5 fermions (4 up, 1 down) with Coulomb and harmonic forces in 2D

In the 2D continuum (ħ = 1), 5 fermions (4 up, 1 down) have H = Σ pᵢ²/2 + Σ (−1/rᵢⱼ + 2rᵢⱼ²), with 10 pairs. Bound the lowest energy E at zero total momentum.

Final and intermediate bounds are rounded outwards (lower ones down, upper ones up), with their coefficients rounded in the safe direction. Gaps come from the printed numbers.

1. Hall and Post's identity. At zero total momentum Σ pᵢ² = Σ (pᵢ − pⱼ)²/5, so H is 2/5 of a sum over pairs of h = −∇² − 5/(2r) + 5r². Total spin at least 3/2 makes at least 3·5·3/8 + 15/8 = 15/2 of the 10 pairs triplets on average, and those are odd in r. Odd levels lie higher, so that least number is the worst case.

2. A Coulomb envelope. Positive powers of r are convex in 1/r, so they lie above their tangents, and −∇² − g/r ≥ −g²/(2ℓ + 1)² at angular momentum ℓ.
Touching at r = 0.2, h ≥ −∇² + 0.6 − 2.58/r ≥ 0.6 − 2.58²/1 ≥ −6.057 for even pairs.
Touching at r = 0.7, h ≥ −∇² + 7.35 − 5.93/r ≥ 7.35 − 5.93²/9 ≥ 3.442 for odd pairs.
So E ≥ (−6.057) + 3·3.442 ≥ 4.26.

3. Local energies. If φu > 0 and Q = r(h − ε)(φu)/φ ≥ 0, then h ≥ ε at that angular momentum, by Barta's inequality. The polynomial u is the series solution of Q = 0, cut off and rounded down.
Even pairs are lowest at ℓ = 0.
ε = −6.2, φ = exp(−2.7r − 0.55r²): Q = −ru″ − (1 − 5.4r − 2.2r²)u′ + (0.2 + 1.11r − 5.94r² + 3.79r³)u.
Then u = 1 + 0.2r gives Q ≥ 2.23r − 5.28r² + 2.60r³ + 0.758r⁴ ≥ r(r − 0.77)²(3.76 + 0.758r), term by term.
ε = −5.316, φ = exp(−3.2r − 0.55r²): Q = −ru″ − (1 − 6.4r − 2.2r²)u′ + (0.7 − 2.724r − 7.04r² + 3.79r³)u.
Then u = 1 + 0.7r + 0.561r² gives Q ≥ 0.002r + 0.1667r² − 0.1978r³ − 1.297r⁴ + 2.126r⁵ ≥ r²(r − 0.473)²(0.7141 + 2.126r), term by term.
Odd pairs are lowest at ℓ = 1.
ε = 5.19, φ = r·exp(−0.87r − 0.89r²): Q = −ru″ − (3 − 1.74r − 3.56r²)u′ + (0.11 + 1.1731r − 3.0972r² + 1.8316r³)u.
Then u = 1 + 0.036r gives Q ≥ 0.002 + 1.23r − 2.93r² + 1.72r³ + 0.0659r⁴ ≥ r(r − 0.82)²(1.82 + 0.0659r), term by term.
ε = 5.36, φ = r·exp(−1.6r − 0.89r²): Q = −ru″ − (3 − 3.2r − 3.56r²)u′ + (2.3 − 0.8r − 5.696r² + 1.8316r³)u.
Then u = 1 + 0.7666r + 0.4270r² gives Q ≥ 0.0002 + 0.0003r + 0.13471r² + 0.16368r³ − 1.0281r⁴ + 0.78209r⁵ ≥ r²(r − 0.79)²(0.207 + 0.78209r), term by term.
The first polynomials give E ≥ (−6.2) + 3·5.19 = 9.37, and the last E ≥ (−5.316) + 3·5.36 ≥ 10.76.

4. A trial state. Fill the unit oscillator's orbitals, labelled by right and left circular quanta: (0,0) (1,0) (0,1) (1,1) for spin up; (0,0) for spin down. The pair distribution follows from the form factors ⟨a|e^(ik·r)|b⟩, quoted without e^(−x/2), where x = k²/2. Each mode contributes the Laguerre polynomial Lₙ(y) on the diagonal, and the squared modulus (m!/n!)y^(n−m)[Lₘ^(n−m)(y)]² between m < n quanta, with y = x/2. The squared form factors between different orbitals are x/2 for (0,0)(1,0), (0,0)(0,1); x²/4 for (0,0)(1,1), (1,0)(0,1); x/2 − x²/2 + x³/8 for (1,0)(1,1), (0,1)(1,1).
The diagonal form factors sum to 5 − 2x + x²/4, whose square is 25 − 20x + 13x²/2 − x³ + x⁴/16.
Exchange removes the sum of all squared moduli, 4 + x² + x⁴/16 (spin up) and 1 (spin down).
Halving the rest, Σ⟨e^(ik·rᵢⱼ)⟩ = (10 − 10x + 11x²/4 − x³/2)e^(−x). By Fourier transformation, xʲe^(−x) adds to ⟨rˢ⟩ the Gaussian's value times (−s/2)(1 − s/2)…(j − 1 − s/2).
In Σ⟨1/rᵢⱼ⟩ the powers of x count as 1, 1/2, 3/4, 15/8 times √(π/2), which gives (10 − 5 + 33/16 − 15/16)·√(π/2) ≥ 7.6765.
In Σ⟨rᵢⱼ²⟩ the powers of x count as 1, −1, 0, 0 times 2, which gives (10 + 10)·2 = 40.
No particle can lose a quantum, so the centre of mass is in its ground state, and the relative motion has the oscillator energy 4 + 4 = 8, half of it kinetic.

5. The upper bound. Stretching that state by t gives ⟨H⟩ ≤ 4/t² − 7.6765/t + 80t². At t = 0.42, E ≤ 18.52.

Result: 10.76 ≤ E ≤ 18.52. Relative to the trial state's kinetic energy, 4/0.42² ≈ 22.7, the gaps are 62.8% (Coulomb envelope), 40.3% (first polynomial) and 34.2% (last polynomial). The pair's numerical solution, which guided each ε, would give 10.93 (uncertified).

Second case. 5 fermions (4 up, 1 down) have H = Σ pᵢ²/2 + Σ (−1/rᵢⱼ + 8rᵢⱼ²), with 10 pairs.

1. Hall and Post's identity. At zero total momentum Σ pᵢ² = Σ (pᵢ − pⱼ)²/5, so H is 2/5 of a sum over pairs of h = −∇² − 5/(2r) + 20r². Total spin at least 3/2 makes at least 3·5·3/8 + 15/8 = 15/2 of the 10 pairs triplets on average, and those are odd in r.

2. A Coulomb envelope.
Touching at r = 0.2, h ≥ −∇² + 2.4 − 2.82/r ≥ 2.4 − 2.82²/1 ≥ −5.553 for even pairs.
Touching at r = 0.53, h ≥ −∇² + 16.854 − 8.45508/r ≥ 16.854 − 8.45508²/9 ≥ 8.910 for odd pairs.
So E ≥ (−5.553) + 3·8.910 ≥ 21.17.

3. Local energies.
Even pairs are lowest at ℓ = 0.
ε = −3.9, φ = exp(−2.7r − 1.1r²): Q = −ru″ − (1 − 5.4r − 4.4r²)u′ + (0.2 + 1.01r − 11.88r² + 15.16r³)u.
Then u = 1 + 0.2r gives Q ≥ 2.13r − 10.8r² + 12.7r³ + 3.03r⁴ ≥ r(r − 0.375)²(14.97 + 3.03r), term by term.
ε = −3.41, φ = exp(−3.8r − 1.1r²): Q = −ru″ − (1 − 7.6r − 4.4r²)u′ + (1.3 − 6.63r − 16.72r² + 15.16r³)u.
Then u = 1 + 1.3r + 1.235r² gives Q ≥ 0.7585r² − 3.8961r³ − 0.9412r⁴ + 18.722r⁵ ≥ r²(r − 0.281)²(9.580 + 18.722r), term by term.
ε = −3.33, φ = exp(−4.6r − 1.1r²): Q = −ru″ − (1 − 9.2r − 4.4r²)u′ + (2.1 − 13.43r − 20.24r² + 15.16r³)u.
Then u = 1 + 2.1r + 2.575r² + 1.509r³ gives Q ≥ 0.0035r² + 5.5510r³ − 20.630r⁴ + 8.4948r⁵ + 22.876r⁶ ≥ r³(r − 0.44)²(28.6 + 22.876r), term by term.
Odd pairs are lowest at ℓ = 1.
ε = 12.5, φ = r·exp(−1.5r − 1.7r²): Q = −ru″ − (3 − 3r − 6.8r²)u′ + (2 − 1.15r − 10.2r² + 8.44r³)u.
Then u = 1 + 0.66r gives Q ≥ 0.02 + 2.15r − 6.48r² + 1.70r³ + 5.57r⁴ ≥ r(r − 0.53)²(7.60 + 5.57r), term by term.
ε = 12.73, φ = r·exp(−2.2r − 1.7r²): Q = −ru″ − (3 − 4.4r − 6.8r²)u′ + (4.1 − 3.97r − 14.96r² + 8.44r³)u.
Then u = 1 + 1.36r + 0.948r² gives Q ≥ 0.02 + 0.006r + 1.118r² − 2.777r³ − 2.704r⁴ + 8.001r⁵ ≥ r²(r − 0.4710)²(4.8329 + 8.001r), term by term.
ε = 12.90, φ = r·exp(−2.8r − 1.7r²): Q = −ru″ − (3 − 5.6r − 6.8r²)u′ + (5.9 − 7.14r − 19.04r² + 8.44r³)u.
Then u = 1 + 1.966r + 1.933r² + 0.8897r³ gives Q ≥ 0.002 + 0.005r + 0.00036r² + 3.6907r³ − 8.4139r⁴ − 0.62537r⁵ + 7.5090r⁶ ≥ r³(r − 0.64)²(8.98 + 7.5090r), term by term.
The first polynomials give E ≥ (−3.9) + 3·12.5 = 33.6, and the last E ≥ (−3.33) + 3·12.90 = 35.37.

4. A trial state. As in the last case.

5. The upper bound. Stretching that state by t gives ⟨H⟩ ≤ 4/t² − 7.6765/t + 320t². At t = 0.306, E ≤ 47.60.

Result: 35.37 ≤ E ≤ 47.60. Relative to the trial state's kinetic energy, 4/0.306² ≈ 42.7, the gaps are 61.9% (Coulomb envelope), 32.8% (first polynomial) and 28.6% (last polynomial). The pair's numerical solution would give 35.69 (uncertified).